Cutting a 14-site piece of the square lattice into fragments: lower bounds in the Hubbard model

The sites, with one orbital each, lie on a square grid:

 1   2       3   4   5
 6   7   8   9  10
    11  12
    13  14

The 17 nearest-neighbour bonds are 1–2, 3–4–5, 6–7–8–9–10, 11–12, 13–14, 1–6, 2–7, 3–9, 4–10, 7–11, 8–12, 11–13 and 12–14. The Hamiltonian is H = −t Σ hᵢⱼ + Σ εᵢnᵢ + U Σ nᵢ↑nᵢ↓, where hᵢⱼ = Σσ (c†ᵢσ cⱼσ + h.c.) hops along a bond. Here t = 1 and U = 6, so energies are in units of t. The site energy εᵢ is 3 on site 7, and 0 elsewhere.

We bound E₀, the lowest energy of this finite lattice model with 13 electrons, using interacting pieces of at most six sites.

Bounds are rounded outwards (lower ones down, upper ones up, after a tiny safety margin that can shift even round values), unless marked “about”. Gaps and percentages come from the printed numbers.

From above, the best determinant found gives −5.193 and a matrix-product state of bond dimension 200 gives E₀ ≤ −6.242, with a hopping energy of −11.0. For a lower bound, put xᵢ = nᵢ − 1 and qᵢ = xᵢ²/2. Since Σxᵢ = −1, the on-site terms equal 6Σqᵢ + 3x₇, and any multiple μ(Σxᵢ + 1) can be subtracted. If H is cut into pieces, E₀ is at least the sum of their lowest eigenvalues, each taken over all electron numbers N and spins S (Anderson's bound).

Start with the bonds. Each term is shared equally among those of the 17 pieces that contain it. Here μ = −2.4, which leaves a constant of 2.4. Like pieces share a row.

piece | how many | N, S | energy ≥
−h₁₂ + 3(q₁ + q₂) + 1.2(x₁ + x₂) | 3 | 2, 0 | −1.001
−h₂₇ + 3q₂ + 1.5q₇ + 1.2x₂ + 1.35x₇ | 2 | 1, 1/2 | −1.247
−h₃₄ + 3q₃ + 2q₄ + 1.2x₃ + 0.8x₄ | 6 | 2, 0 | −1.119
−h₄₅ + 2q₄ + 6q₅ + 0.8x₄ + 2.4x₅ | 1 | 2, 0 | −0.912
−h₇₈ + 1.5q₇ + 2q₈ + 1.35x₇ + 0.8x₈ | 2 | 2, 0 | −1.338
−h₈₉ + 2(q₈ + q₉) + 0.8(x₈ + x₉) | 3 | 2, 0 | −1.237

So E₀ ≥ 2.4 − 3×1.001 − 2×1.247 − 6×1.119 − 0.912 − 2×1.338 − 3×1.237 = −17.110. The pieces' ground states disagree: ⟨q₇⟩ is 0.158 in {7, 8} but 0.353 in {6, 7} (the symmetry-averaged trial state has 0.374). Moving a little of a term to the piece where it contributes the higher energy raises the sum.

The next table tunes the shares, then adds a free-electron piece that spans the whole graph (its minimum is −Σ|one-electron levels|), and then lets overlapping pieces trade terms Sᵢ·Sⱼ, xᵢxⱼ and longer hops that cancel in the sum. Each entry has its own tuned μ. A piece that lies inside a larger one is dropped. A linking piece is a bond that those rings miss, with its neighbours if that makes at most six.

pieces | how many | sites in each | equal | tuned | free piece | trades | gap/hopping energy | seconds
bonds | 17 | 2 | −17.06 | −16.70 | −12.40 | −12.40 | 56% | 1.3
stars (a site and its neighbours) | 13 | 3–5 | −10.48 | −8.57 | −8.57 | −8.31 | 19% | 3.3
connected triples | 28 | 3 | −11.96 | −10.59 | −9.97 | −9.67 | 31% | 4.9
squares with linking pieces | 6 | 4–6 | −8.19 | −7.54 | −7.54 | −7.43 | 11% | 6.4
connected sets of four | 42 | 4 | −11.12 | −7.58 | −7.58 | −7.35 | 10% | 25
fused squares (joined in pairs where they share a bond) with linking pieces | 5 | 4–6 | −7.55 | −6.96 | −6.96 | −6.86 | 5.6% | 8.6

For the fused squares with linking pieces, the three steps remove 45%, 0% and 8% of the equal shares' gap. The connected sets of four end above the squares with linking pieces, although the latter have up to six sites. Without the free piece, the tuned bonds do worse than simply dropping U, which gives about −15.67.

Here is a whole certificate on the fused squares with linking pieces, with the shares from the column “tuned” rounded. Here μ = −0.7, which leaves a constant of 0.7. A piece's slack is its mean in the trial state less its bound.

piece | copies | N, S | energy ≥ | slack
−(h₁₂ + h₁₆ + h₂₇ + h₆₇) + 6(q₁ + q₂ + q₆) + 2.85q₇ + 0.7(x₁ + x₂ + x₆) + 1.8x₇ | 1 | 3, 1/2 | −1.895 | 0.080
−0.55(h₃₄ + h₄,₁₀) − h₄₅ + 0.6(q₃ + q₁₀) + 5.95q₄ + 6q₅ + 0.25(x₃ + x₁₀) + 0.7(x₄ + x₅) | 1 | 3, 1/2 | −0.920 | 0.097
−0.45(h₃₄ + h₃₉ + h₄,₁₀ + h₉,₁₀) + 4.45(q₃ + q₁₀) + 0.05q₄ − 0.05q₉ + 0.25(x₃ + x₁₀) | 1 | 3, 1/2 | −0.842 | 0.130
−0.55(h₃₉ + h₉,₁₀) − 0.45h₇₈ − h₈₉ − 0.35h₈,₁₂ + 0.95(q₃ + q₁₀) + 0.65q₇ + 4.45q₈ + 6.05q₉ + 0.4q₁₂ + 0.2(x₃ + x₁₀) + 0.35x₇ + 0.4x₈ + 0.7x₉ − 0.05x₁₂ | 1 | 6, 0 | −1.299 | 0.281
−0.55h₇₈ − (h₇,₁₁ + h₁₁,₁₂ + h₁₁,₁₃ + h₁₂,₁₄ + h₁₃,₁₄) − 0.65h₈,₁₂ + 2.5q₇ + 1.55q₈ + 6(q₁₁ + q₁₃ + q₁₄) + 5.6q₁₂ + 1.55x₇ + 0.3x₈ + 0.7(x₁₁ + x₁₃ + x₁₄) + 0.75x₁₂ | 1 | 6, 0 | −2.735 | 0.161

So E₀ ≥ 0.7 − 1.895 − 0.920 − 0.842 − 1.299 − 2.735 = −6.991. The slacks add up to 0.749, which is this certificate's gap, and 38% of that lies in the piece on {3, 7, 8, 9, 10, 12}. The best entry in the table of all the cuts gives −6.86 ≤ E₀ ≤ −6.242.